The best order of 6 unequal ions on a ring

6 classical particles move on a circle of radius 1: 4 of kind A (charge q = 1), 1 of kind B (charge q = 4) and 1 of kind C (charge q = 9). A pair at chord distance r adds qq′/r. Find the order in the ground state, and enclose its energy E₀.

Bounds, including the cost of other orders, are rounded outwards (lower ones down, upper ones up), and the closest rival's energy down and its slack up. Percentages come from the printed bounds.

Clusters first. Each pair is best off diametrically opposite, which gives AA 6 × 0.5, AB 4 × 2, AC 4 × 4.5, BC 1 × 18. So E₀ ≥ 47. The sum of a triple's three such pair energies has the minimum (certified as below) AAA 1.7321 (×4), AAB 5.0318 (×6), AAC 10.3045 (×6), ABC 26.5728 (×4). Each pair lies in 4 triples, and dividing the total by 4 gives E₀ ≥ 51.30. The 15 clusters of 4, divided by 6, give 54.78. The 6 clusters of 5, divided by 4, give 57.88.

In a fixed cyclic order a pair's angle θ stays between 0 and 2π, and with r = 2 sin(θ/2) its energy has a second derivative of at least (1/8)qq′. Under shifts δ with Σqδ = 0, the pairs' Taylor terms ½ × (1/8)qq′(δ − δ′)² add up to (17/16)Σqδ², as Σq = 17. So trial angles with net torques G (per radian) bound their whole order by E ≥ E_trial − Σ (4/17)G²/q. Take AABAAC at 0, 37, 95, 154, 191, 275 degrees. For each later particle, a row gives the distance, the pair energy and the torque on that particle, each calculated from the angles.
A₁ | 0.635, 1.576, 2.355 | 1.475, 2.713, 1.243 | 1.949, 0.513, 0.059 | 1.991, 0.502, −0.024 | 1.351, 6.661, −3.635
A₂ | 0.97, 4.125, 3.721 | 1.705, 0.586, 0.18 | 1.949, 0.513, 0.059 | 1.749, 5.145, −1.426
B₃ | 0.985, 4.062, 3.589 | 1.486, 2.691, 1.212 | 2, 18, 0
A₄ | 0.635, 1.576, 2.355 | 1.741, 5.17, 1.463
A₅ | 1.338, 6.725, 3.735
particle | G | slack
A₁ | 0.002 | 9.4×10⁻⁷
A₂ | −0.179 | 0.0075
B₃ | 0.163 | 0.0016
A₄ | 0.01 | 2.4×10⁻⁵
A₅ | −0.133 | 0.0042
C₆ | 0.137 | 0.00049
The rows' pair energies sum to 11.965 + 10.369 + 24.753 + 6.746 + 6.725. The minimum for AABAAC is therefore in [60.544, 60.559].

trial for AABAAC | lower | upper | gap/E₀
equal spacing | 42 | 64 | 36%
equilibrium rounded to 5° | 60.43 | 60.57 | 0.23%
equilibrium rounded to 1° | 60.544 | 60.559 | 0.025%
equilibrium rounded to 0.1° | 60.556831 | 60.556923 | 0.00015%
Measured from the final upper bound, the cluster bounds leave 22%, 15%, 9.5% and 4.4%.

The closest rival, AAABAC, taken at 0, 35, 69, 127, 189, 277, has the torques 0.022, 0.015, 0.129, −0.107, 0.083, −0.143, so it can't go below its energy less its slack, 60.663 − 0.007 = 60.656. Certifying all 3 orders (up to rotation and reflection) at their equilibria, in interval arithmetic, took under 0.01 s.
rank | order | spacings, each to the nearest degree | E, at least
1 | AABAAC | 37, 59, 59, 37, 85, 85 | 60.556907
2 | AAABAC | 35, 34, 57, 62, 87, 83 | 60.662
3 | AAAABC | 34, 33, 33, 57, 120, 83 | 61.057
The first equilibrium's energy is at most 60.556908. So 60.556907 ≤ E₀ ≤ 60.556908, and the ground state is AABAAC. Any inequivalent order costs at least 0.10 more, about 0.17% of E₀.